Completing the square for H₆⁵⁺ as a square bipyramid

Nuclei 1–4 (charge 1) are at height z = 0, 0.84 from the z axis, at azimuths 0°, 90°, 180° and 270°; nucleus 5 (charge 1) is at (0,0,1.44); nucleus 6 (charge 1) is at (0,0,−1.44). They are held fixed. An electron in ℝ³, at distances r₁, …, r₆ from them, has H = −½Δ − 1/r₁ − … − 1/r₆ in atomic units. We bound its ground energy E from below by an inequality that holds point by point.

Bounds are rounded outwards (lower ones down, upper ones up). Gaps, and the percentages of them closed, come from the printed numbers.

For any real vector field F, ‖∇ψ + Fψ‖² ≥ 0 shows that E is at least the infimum of W = V + ½div F − ½|F|², V being H's potential. With unit vectors uᵢ pointing away from the nuclei, div uᵢ = 2/rᵢ. So F = u₁ + u₂ + u₃ + u₄ + u₅ + u₆ cancels V exactly, but reaches |F| = 6 far away and proves only E ≥ −18.

The point group D₄h makes the sites within {1–4} and {5,6} equivalent. The distances are
site | to 1 | to 2 | to 3 | to 4 | to 5 | to 6
1 | 0 | 1.19 | 1.68 | 1.19 | 1.67 | 1.67
5 | 1.67 | 1.67 | 1.67 | 1.67 | 0 | 2.88

Keep those cusps but let F = Σ fᵢuᵢ weaken with tᵢ = rᵢ/(rᵢ + 1.2). Then V + ½div F = Σ [(fᵢ − Zᵢ)/rᵢ + ½uᵢ·∇fᵢ], Zᵢ being the charges. Tuning the coefficients, and then searching among round ones nearby, gives
f₁ = 1 − 2.3t₁ − 2t₁² + 2.3t₁(t₂+t₄) − 0.4t₁t₃ + 0.8t₁(t₅+t₆),
f₅ = 1 − 0.9t₅ − 2.6t₅² − 0.5t₅(t₁+t₂+t₃+t₄) + t₅t₆,
and the others by symmetry. Far away every t is 1, so Σ fᵢ = 4×2.5 + 2×(−3.5) = 3 and W = −4.5. At some nearer points, in floating point, with W from the two rounded columns before it:
point | all tᵢ | all fᵢ | V + ½div F | ½F² | W
centroid | 0.41 0.41 0.41 0.41 0.55 0.55 | 0.79 0.79 0.79 0.79 −0.42 −0.42 | −4.455 | 0.000 | −4.455
midway 1–2 | 0.33 0.33 0.53 0.53 0.56 0.56 | 0.90 0.90 0.68 0.68 −0.50 −0.50 | −3.956 | 0.347 | −4.303
midway 1–5 | 0.41 0.50 0.55 0.50 0.41 0.65 | 0.91 0.78 0.77 0.78 0.06 −1.04 | −3.719 | 0.723 | −4.442
1.2 beyond 1, seen from the centroid | 0.50 0.65 0.71 0.65 0.68 0.68 | 1.24 1.00 1.10 1.00 −1.18 −1.18 | −1.561 | 2.555 | −4.116
1.2 beyond 5, seen from the centroid | 0.70 0.70 0.70 0.70 0.50 0.77 | 1.18 1.18 1.18 1.18 −0.41 −1.94 | −1.695 | 2.277 | −3.972
At a nucleus W stays finite, but can depend on the direction of approach: −3.86 ± 0.43 at 1 and −4.26 ± 0.18 at 5. The lowest value that a search finds is −4.506, at the distances 1.4, 0.30, 1.4, 2.0, 1.8, 1.8 from the nuclei. Points prove nothing between them, so interval arithmetic covers space, up to symmetry, with about 70000 boxes, and proves W ≥ −4.51 in all of them and beyond. Hence E ≥ −4.51.

W is concave in the coefficients, so tuning them is a convex problem. The proved floors below come from unrounded coefficients, tuned with a penalty on their size and a margin far away to spare boxes; the last column is the optimum without those, on sample points and uncertified. If ten million boxes give no proof, the penalty is raised, and the table counts only the last try. Gaps are measured from the top of −4.38406 ≤ E ≤ −4.38332, which 20 Sturmian shells give in 1.8 s.
terms in fᵢ | coefficients | E ≥ | gap/(−E) | boxes | time | optimum
tᵢ | 2 | −6.43 | 47% | 1000 | 0.3 s | −6.41
up to tᵢ² | 4 | −5.96 | 36% | 10000 | 0.2 s | −5.90
up to tᵢ⁴ | 8 | −4.87 | 11% | 30000 | 0.4 s | −4.85
up to tᵢ², tᵢtⱼ | 9 | −4.484 | 2.3% | 200000 | 1.4 s | −4.474
up to tᵢ³, tᵢtⱼ | 11 | −4.44 | 1.3% | 700000 | 3.5 s | −4.438
up to tᵢ⁴, tᵢtⱼ, tᵢ²tⱼ, tᵢtⱼ² | 23 | −4.396 | 0.29% | 4000000 | 19 s | −4.391

From the optimum −5.90, two more powers of tᵢ close 69% of the gap, and the products tᵢtⱼ instead close 94%. Leaving out one product and its symmetric partners lowers the optimum −4.474 to −4.550 for t₁t₂ (1.19 apart) and −4.496 for t₁t₃ (1.68 apart), but widens the fourth row's optimal gap by under a fifth for t₁t₅ (1.67 apart) or t₅t₆ (2.88 apart).